Handy–Bessis bounds for a linear rotor in the potential −12 cos²θ + 3 cos⁴θ, with M = 0

A linear rigid rotor at an angle θ to a field has H = J² + V, with V = −12 cos²θ + 3 cos⁴θ, in units of its rotational constant. Its angular momentum about the field is M = 0, and J is not truncated. Bound the lowest level of this sector, E₀.

Bounds, including derived ones, are rounded outwards (lower ones down, upper ones up). Widths and widening factors come from the printed numbers.

Let z = cos θ, with a prime for d/dz. The lowest state has no node, so μₜ = ∫zᵗψ dz are the moments of a positive measure. For a test function h, (H − E)h = R with
  R = (z² − 1)h″ + 2zh′ + (3z⁴ − 12z² − E)h.
At E = E₀, ∫Rψ dz = 0. Taking h = zᵗ for even t gives
  3μₜ₊₄ − 12μₜ₊₂ + [t(t + 1) − E]μₜ − t(t − 1)μₜ₋₂ = 0
With μ₀ = 1, in terms of E and μ₂,
  μ₄ = (E + 12μ₂)/3
  μ₆ = (2 + 4E + 42μ₂ + Eμ₂)/3
  μ₈ = (24 + 28E + E² + 300μ₂ + 24Eμ₂)/9
  μ₁₀ = (12 − 24E + 8E² − 204μ₂ + 96Eμ₂ + E²μ₂)/9
  μ₁₂ = (−1248 − 1608E + 52E² + E³ − 16992μ₂ − 108Eμ₂ + 36E²μ₂)/27

Their Hankel matrix must be positive, also when weighted by 1 − z². For instance,
  μ₄ − μ₂² = (E + 12μ₂ − 3μ₂²)/3 ≥ 0
  μ₂μ₆ − μ₄² = (−E² + 6μ₂ − 12Eμ₂ − 18μ₂² + 3Eμ₂²)/9 ≥ 0
Where that fails, some h has R > 0, which the integral above forbids at E₀. At E = −6.5,
  h = z² + 0.5
  h′ = 2z
  h″ = 2
  R = 3z⁶ − 10.5z⁴ + 6.5z² + 1.25
R is positive for −1 < z < 1. As h > 0 too, the local energy E + R/h exceeds E, and E₀ > −6.5 (Barta).
At E = −4.82,
  h = z⁴ + 1.9z² + 0.814
  h′ = 4z³ + 3.8z
  h″ = 12z² + 3.8
  R = 3z⁸ − 6.3z⁶ + 4.462z⁴ − 1.21z² + 0.12348
R is positive for −1 < z < 1, with minimum 0.013 at z ≈ ±0.485. Also h > 0, so E₀ > −4.82.
At E = −3,
  h = −z² − 0.3
  h′ = −2z
  h″ = −2
  R = −3z⁶ + 11.1z⁴ − 5.4z² + 1.1
R is positive for −1 < z < 1, with minimum 0.39 at z ≈ ±0.523. Here h < 0, so the local energy E + R/h is below E, and E₀ < −3.
At E = −4.785,
  h = −z⁴ − 1.93z² − 0.803
  h′ = −4z³ − 3.86z
  h″ = −12z² − 3.86
  R = −3z⁸ + 6.21z⁶ − 4.034z⁴ + 0.82095z² + 0.017645
R is positive for −1 < z < 1, with minimum 0.0074 at z ≈ ±0.732. Here h < 0, so the local energy E + R/h is below E, and E₀ < −4.785.
The table has the best bounds found as more moments are used, each with an exactly checked h. Diagonalization guides the search for E. The interval's width is relative to the first excitation energy in this sector, E₁ − E₀ ≈ 0.435.

moments up to | largest parity block | E₀ | width | seconds
z⁴ | 2 | [−9.01, 0.01] | 21 | 0.04
z⁶ | 2 | [−6.01, −3.66] | 5.4 | 0.03
z⁸ | 3 | [−4.813, −4.790] | 0.053 | 0.04
z¹⁰ | 3 | [−4.812, −4.790] | 0.051 | 0.03
z¹² | 4 | [−4.80251, −4.80181] | 0.0016 | 0.04
z¹⁴ | 4 | [−4.802205, −4.802166] | 9.0×10⁻⁵ | 0.04
z¹⁶ | 5 | [−4.8021849, −4.8021830] | 4.4×10⁻⁶ | 0.04
z²⁰ | 6 | [−4.802183917, −4.802183914] | 6.9×10⁻⁹ | 0.05

With moments up to z⁸: leaving out the matrix weighted by 1 − z² widens the interval to [−4.813, −3.23], by a factor of 69.

Perturbation theory about the free rotor multiplies its lowest state by 1 + h₁ + h₂ + …, with
  h₁ = 1.7z² − 0.15z⁴
  h₂ = (55424z² + 68172z⁴ − 13100z⁶ + 525z⁸)/84000
Its partial sums, of the terms as rounded, compare with the best bounds on E₀ as follows.

order | energy term | sum | (sum − nearer bound)/(E₁ − E₀)
0 and 1 | −3.4 | −3.4000 | 3.2
2 | −3464/2625 ≈ −1.3196 | −4.7196 | 0.19
3 | ≈ −0.3270 | −5.0466 | −0.56
4 | ≈ 0.1472 | −4.8994 | −0.22
5 | ≈ 0.1636 | −4.7358 | 0.15
6 | ≈ 0.0047 | −4.7311 | 0.16

Let E* be the lowest level for M = 1. With test functions (1 − z²)^(1/2) h,
  R = (z² − 1)h″ + 4zh′ + (3z⁴ − 12z² + 2 − E)h
  3μₜ₊₄ − 12μₜ₊₂ + [(t + 1)(t + 2) − E]μₜ − t(t − 1)μₜ₋₂ = 0
  μ₄ = (−2 + E + 12μ₂)/3
  μ₆ = (−6 + 4E + 36μ₂ + Eμ₂)/3
  μ₈ = (−12 + 16E + E² + 108μ₂ + 24Eμ₂)/9
At E = −0.726,
  h = z⁴ + 3.1z² + 2.277
  h′ = 4z³ + 6.2z
  h″ = 12z² + 6.2
  R = 3z⁸ − 2.7z⁶ + 0.357z⁴ + 0.1266z² + 0.007102
R is positive for −1 < z < 1, with minimum 0.0071 at z = 0. Also h > 0, so E* > −0.726.
At E = −0.68,
  h = −z⁴ − 3.3z² − 2.43
  h′ = −4z³ − 6.6z
  h″ = −12z² − 6.6
  R = −3z⁸ + 2.1z⁶ + 1.63z⁴ − 0.684z² + 0.0876
R is positive for −1 < z < 1, with minimum 0.026 at z ≈ ±0.414. Here h < 0, so the local energy E + R/h is below E, and E* < −0.68.
Moments up to z²⁰ put E* in [−0.715857781, −0.715857780], and E* − E₀ in [4.086326133, 4.086326137].